Four electrons on a sphere around a monopole

Four electrons move on a continuous sphere of radius R = 2 bohr, pierced evenly by three flux quanta (all Landau levels, no Zeeman term). In units of R and ħ²/mR², and with kinetic momenta π, H = Σ½πᵢ² + ΣV over six pairs, with V = 2/r along the chord r. E is the lowest level with S = 1, L = 3.

Bounds are rounded outwards (lower ones down, upper ones up). Gaps come from the printed numbers.

Shells l = 3/2, 5/2, 7/2, 9/2, … have energies 0.75, 3.25, 6.75, 11.25, … This symmetry first occurs in the configuration (3/2)⁴, and has 1, 5, 11, 5, 9, 21, 3, … multiplets at kinetic energies 3, 5.5, 8, 9, 10.5, 11.5, 13, … So r ≤ 2 gives E ≥ 3 + 6 × 1 = 9.

In Legendre polynomials 1/r = ΣPₖ and r = 4/3 − (4/5)P₁ − (4/21)P₂ − (4/45)P₃ − … By exchange symmetry and angular momentum J, that state and the first of some other symmetries have these numbers of pairs.
pair | J | ⟨1/r⟩ = ⟨P₀⟩ + ⟨P₁⟩ + … | ⟨r⟩ | S = 1, L = 3 | S = 1, L = 2 | S = 0, L = 4 | S = 1, L = 1
(3/2)², antisymmetric | 0 | 1 − 3/5 + 1/5 − 1/35 = 4/7 | 16/9 | 1/2 | 1 | 0 | 1/2
(3/2)², antisymmetric | 2 | 1 − 3/25 − 3/25 − 1/175 = 132/175 | 2288/1575 | 7/2 | 3 | 3 | 7/2
(3/2)², symmetric | 1 | 1 − 11/25 + 1/25 + 3/175 = 108/175 | 176/105 | 3/10 | 3/5 | 2/5 | 13/10
(3/2)², symmetric | 3 | 1 + 9/25 + 1/25 + 1/1225 = 1716/1225 | 2288/2205 | 17/10 | 7/5 | 13/5 | 7/10
For S = 1, L = 3, first order is 3 + 2 × (0.2857 + 2.6400 + 0.1851 + 2.3814), so E ≤ 13.985. Bazley's V ≥ Π(ΠV⁻¹Π)⁻¹Π, with Π projecting on this configuration, puts 1/⟨r⟩ for ⟨1/r⟩, giving 3 + 2 × (0.2813 + 2.4093 + 0.1790 + 1.6383) ≈ 12.016, but the untouched levels start at 5.5, so only that much is proved.

Projecting V + c on all products under a kinetic cut leaves the others above cut − 6c. For example 1/(V + 1.5) ≈ 0.321 − 0.115P₁ − 0.0562P₂ − 0.0327P₃ − … Against Rayleigh–Ritz there, relative to the Coulomb shift 9.82:
cut | multiplets | c | lower | upper | gap | time
8 | 6 | 0 | 8.000 | 13.220 | 53% | 30 ms
10.5 | 22 | 0 | 10.500 | 12.972 | 25% | 90 ms
14 | 59 | 0.1 | 12.621 | 12.872 | 2.6% | 0.20 s
17.5 | 130 | 0.7 | 12.679 | 12.837 | 1.6% | 0.44 s
22 | 271 | 1.5 | 12.708 | 12.822 | 1.2% | 1.7 s
At the last cut c = 0 would give 12.686. Altogether 12.708 ≤ E ≤ 12.822. In the trial state's main configurations, the projected (and trial) state has weight 0.824 (0.788) in (3/2)⁴, 0.141 (0.162) in (3/2)³(5/2), 0.023 (0.032) in (3/2)²(5/2)², 0.005 (0.007) in (3/2)²(5/2)(7/2) and 0.003 (0.004) in (3/2)³(7/2), and its pairs average P₁ ≈ −0.156 (−0.162), P₂ ≈ −0.067 (−0.074) and P₃ ≈ −0.006 (−0.010).

The same method encloses those other symmetries' lowest levels.
symmetry | first in | first order | lowest level | against E
S = 1, L = 2 | (3/2)⁴ | 3 + 2 × (0.5714 + 2.2629 + 0.3703 + 1.9611) ≈ 13.331 | [12.32, 12.45] | 0.258 to 0.502 below
S = 0, L = 4 | (3/2)⁴ | 3 + 2 × (2.2629 + 0.2469 + 3.6421) ≈ 15.304 | [13.40, 13.58] | 0.578 to 0.872 above
S = 1, L = 1 | (3/2)⁴ | 3 + 2 × (0.2857 + 2.6400 + 0.8023 + 0.9806) ≈ 12.417 | [11.848, 11.920] | 0.788 to 0.974 below